Bounds on the lowest ²Σ⁺ and ⁴Π levels of BeLi⁴⁺ at R = 1.25 bohr

Three electrons move in the continuum around fixed nuclei: Be and Li are a distance R apart, where R = 1.25. In atomic units Ĥ = h₁ + h₂ + h₃ + 1/r₁₂ + 1/r₁₃ + 1/r₂₃, with h = −∇²/2 − 4/r_Be − 3/r_Li. Energies omit the nuclear repulsion, 12/1.25 = 9.6. The point group is C∞v, of whose rotations about the z axis only multiples of 45° are used to sort the states. In each of the sectors ²Σ⁺ (totally symmetric) and ⁴Π (transforming like x), the levels are E₀ ≤ E₁ ≤ …, with each multiplet counted once. Enclose E₀.

Bounds are rounded outwards (lower ones and ρ down, upper ones up). Percentage gaps come from the printed numbers.

The simplest bound unites the centres. With the hydrogen-like g_A = −∇²/2 − 7/r_A, h = (4/7)g_Be + (3/7)g_Li, so dropping the repulsion and filling each g's shells gives at least −55.125 for doublets (1s² 2s) and −36.75 for quartets (1s 2s 2p). The states of h below −1.22 are counted by the eigenvalues above 1 of its Birman–Schwinger kernel. Expanding that in 1300 Sturmians, with a bound on the rest, shows that eigenvalue number 30 is at most 0.974, so there are only 29: 9×σ + 6×π + 3×δ + φ. Gaussian orbitals |i⟩ approximate those, and 4×σ + 2×π more allow for correlation. Bounds on their residuals prove h ≥ Σ eᵢ|i⟩⟨i| − 1.22(1 − P), where P projects on all 37. These are the main ones used below, with their radius about the centre of charge, their mean inverse distance from each kind of centre (which shows where they sit) and their e:

orbital | √⟨r²⟩ | ⟨1/r_Be⟩ | ⟨1/r_Li⟩ | e
1σ | 0.662 | 3.91 | 0.86 | −10.462
2σ | 0.850 | 1.00 | 3.00 | −7.629
1π | 1.16 | 1.07 | 0.87 | −4.205
3σ | 1.16 | 1.19 | 1.23 | −3.605
4σ | 1.6 | 1.06 | 0.59 | −3.557
2π | 1.6 | 0.78 | 0.82 | −2.817
1δ | 1.9 | 0.61 | 0.58 | −2.347
3π | 2.5 | 0.55 | 0.49 | −2.117
4π | 2.6 | 0.47 | 0.48 | −1.600
1φ | 2.9 | 0.39 | 0.39 | −1.441

Without repulsion a configuration has its bare energy, the sum of its e. Bazley's projection restores part of the repulsion: by Cauchy–Schwarz, 1/r₁₂ is at least the operator that is (Q r₁₂ Q)⁻¹ on a set Q of orbital pairs and 0 elsewhere. One use of it is to split Ĥ into pairs, as half the sum of hᵢ + hⱼ + 2/rᵢⱼ. Each term is then above −16.451 (³Σ⁺) as a triplet and −17.203 (¹Σ⁺) as a singlet. That gives (3/4)(−16.451 − 17.203) ≥ −25.241 for doublets, which have on average 3/2 pairs of each kind, and (3/2)(−16.451) ≥ −24.677 for quartets, whose three pairs are all triplets. With the three projected repulsions kept together, a state with an electron outside P is only known to lie above the other two electrons' bound plus that electron's −1.22. That is a ceiling on the bounds, at −18.883 − 1.22 = −20.103 for doublets and −17.261 − 1.22 = −18.481 for quartets. With all pairs in Q, the sectors with the lowest bounds are:

sector | lowest configuration | bare | configurations | E₀ ≥
²Σ⁺ | (1σ)² 2σ | −10.462 − 10.462 − 7.629 = −28.553 | 1933 | −24.749
²Π | (1σ)² 1π | −10.462 − 10.462 − 4.205 = −25.129 | 2816 | −21.371
²Δ | (1σ)² 1δ | −10.462 − 10.462 − 2.347 = −23.271 | 2081 | −20.170
²Φ | (1σ)² 1φ | −10.462 − 10.462 − 1.441 = −22.365 | 1402 | ceiling
⁴Π | 1σ 2σ 1π | −10.462 − 7.629 − 4.205 = −22.296 | 1313 | −19.818
⁴Σ⁺ | 1σ 2σ 3σ | −10.462 − 7.629 − 3.605 = −21.696 | 797 | −19.498
⁴Δ | 1σ 2σ 1δ | −10.462 − 7.629 − 2.347 = −20.438 | 955 | −18.559
⁴Φ | 1σ 2σ 1φ | −10.462 − 7.629 − 1.441 = −19.532 | 634 | ceiling
⁴Σ⁻ | 1σ (1π)² | −10.462 − 4.205 − 4.205 = −18.872 | 667 | ceiling

The next bare energies in ²Σ⁺ are 1σ (2σ)² at −25.720, (1σ)² 3σ at −24.529 and (1σ)² 4σ at −24.481. The next bare energies in ⁴Π are 1σ 2σ 2π at −20.908, 1σ 2σ 3π at −20.208 and 1σ 2σ 4π at −19.691. With Q limited to pairs of the lowest orbitals (26 s in all), the ceiling and the first two levels' bounds are:

orbitals | ²Σ⁺ ceiling | E₀ ≥ | E₁ ≥ | ⁴Π ceiling | E₀ ≥ | E₁ ≥
2 | −20.358 | −25.145 | −22.755 | −18.540 | −21.526 | −20.138
4 | −20.352 | −25.139 | −22.752 | −18.540 | −20.138 | −20.006
5 | −20.335 | −25.083 | −22.673 | −18.524 | −20.122 | −19.990
7 | −20.297 | −25.026 | −22.615 | −18.512 | −20.110 | −19.969
13 | −20.293 | −25.019 | −22.607 | −18.511 | −19.908 | −18.892
18 | −20.280 | −24.997 | −22.582 | −18.506 | −19.902 | −18.839
29 | −20.275 | −24.988 | −22.571 | −18.505 | −19.888 | −18.834
33 | −20.202 | −24.884 | −22.471 | −18.490 | −19.856 | −18.805
37 | −20.103 | −24.749 | −22.374 | −18.481 | −19.818 | −18.790

For a normalized ψ of K symmetrized correlated Gaussians, λ = ⟨Ĥ⟩ is an upper bound and r = (Ĥ − λ)ψ is the residual. If λ < ρ ≤ E₁, then (Ĥ − E₀)(Ĥ − ρ) ≥ 0, which gives Temple's E₀ ≥ λ − ‖r‖²/(ρ − λ). Even with half its kinetic energy, h is certified to stay above −19.8. So with T the electrons' kinetic energy and any s > 0, Ĥ + c ≥ (T + s)/2 for c = 59.4 + s/2. Dividing the product by Ĥ + c discounts the residual's short wavelengths, and gives the weighted bound E₀ ≥ λ − μ(ρ + c)/(ρ − λ) for a certified μ ≥ 2⟨r|(T + s)⁻¹|r⟩. Both norms are rounded up far enough to cover the rounding of λ.

²Σ⁺ has ρ = −22.374, s = 20 and c = 69.4:

K | λ | ‖r‖² | μ | Temple's bound | weighted bound | seconds
4 | −24.179 | 108 | 0.488 | −84.1 | −36.893 | 0.2
8 | −24.394 | 79.4 | 0.166 | −63.8 | −28.259 | 0.4
16 | −24.468 | 57.5 | 0.0766 | −52.0 | −26.189 | 1.1
32 | −24.503 | 32.3 | 0.0247 | −39.7 | −25.049 | 2.2
64 | −24.512 | 16.7 | 0.00531 | −32.33 | −24.629 | 9.9
128 | −24.5150 | 7.66 | 0.00118 | −28.10 | −24.5410 | 35
256 | −24.51542 | 3.75 | 0.000191 | −26.27 | −24.51962 | 140

In the last row ρ − λ = 2.14142, so the weighted bound subtracts 0.000191·47.026/2.14142 ≤ 0.00420.

⁴Π has ρ = −18.79, s = 20 and c = 69.4 (its Gaussians also reach ⁴Φ, which Bazley's bound puts above −18.481):

K | λ | ‖r‖² | μ | Temple's bound | weighted bound | seconds
4 | −19.431 | 74.7 | 0.385 | −136.0 | −49.829 | 0.3
8 | −19.643 | 52.9 | 0.140 | −81.7 | −27.950 | 0.8
16 | −19.728 | 34.9 | 0.0641 | −57.0 | −23.187 | 2.2
32 | −19.762 | 23.3 | 0.0204 | −43.8 | −20.825 | 5.6
64 | −19.771 | 14.0 | 0.00597 | −34.1 | −20.079 | 20
128 | −19.7738 | 5.52 | 0.00142 | −25.39 | −19.8469 | 66
256 | −19.7743 | 4.33 | 0.000415 | −24.18 | −19.7957 | 260

In the last row ρ − λ = 0.9843, so the weighted bound subtracts 0.000415·50.61/0.9843 ≤ 0.0214.

Here are the lower bounds together. In brackets is each one's gap to the best upper bound, relative to the ionization energy (the ion's ground energy, from a separate trial function, less this level's upper bound: −18.704 + 24.515 = 5.811 for ²Σ⁺) and the mean electron repulsion (2.386 for ⁴Π).

method | ²Σ⁺ | ⁴Π
united centres | −55.125 (527%) | −36.75 (711%)
bare | −28.553 (69%) | −22.296 (106%)
pairs | −25.241 (12%) | −24.677 (205%)
Bazley, 37 orbitals | −24.749 (4.0%) | −19.818 (1.8%)
Temple | −26.27 (30%) | −24.18 (185%)
weighted | −24.51962 (0.072%) | −19.7957 (0.90%)
E₀ ∈ | [−24.51962, −24.51542] | [−19.7957, −19.7743]

⁴Π − ²Σ⁺ is in [4.71972, 4.74532], and the first row whose bound on ⁴Π proves that order is "bare". Adding 9.6 for the centres puts ²Σ⁺ above −14.920, at least 3.177 above separated ground-state Be²⁺ + Li²⁺ (at most −(4 − 5/16)² − 9/2 ≤ −18.097, by a screened 1s² trial function). The lowest doublet is ²Σ⁺, as the same methods give ²Π ≥ −21.371, ²Δ ≥ −20.170 and at least −20.103 in every other sector. The lowest quartet is ⁴Π, as the same methods give ⁴Σ⁺ ≥ −19.498, ⁴Δ ≥ −18.559 and at least −18.481 in every other sector. The last trial functions have these means, which are not bounds (Σ runs over the electrons or their pairs, and equivalent centres are averaged):

state | kinetic energy | r₁₂ | Σ1/rᵢⱼ | Σ1/r_Be | Σ1/r_Li
²Σ⁺ | 18.509 | 1.11 | 3.827 | 8.148 | 4.753
⁴Π | 14.749 | 1.45 | 2.386 | 5.759 | 4.625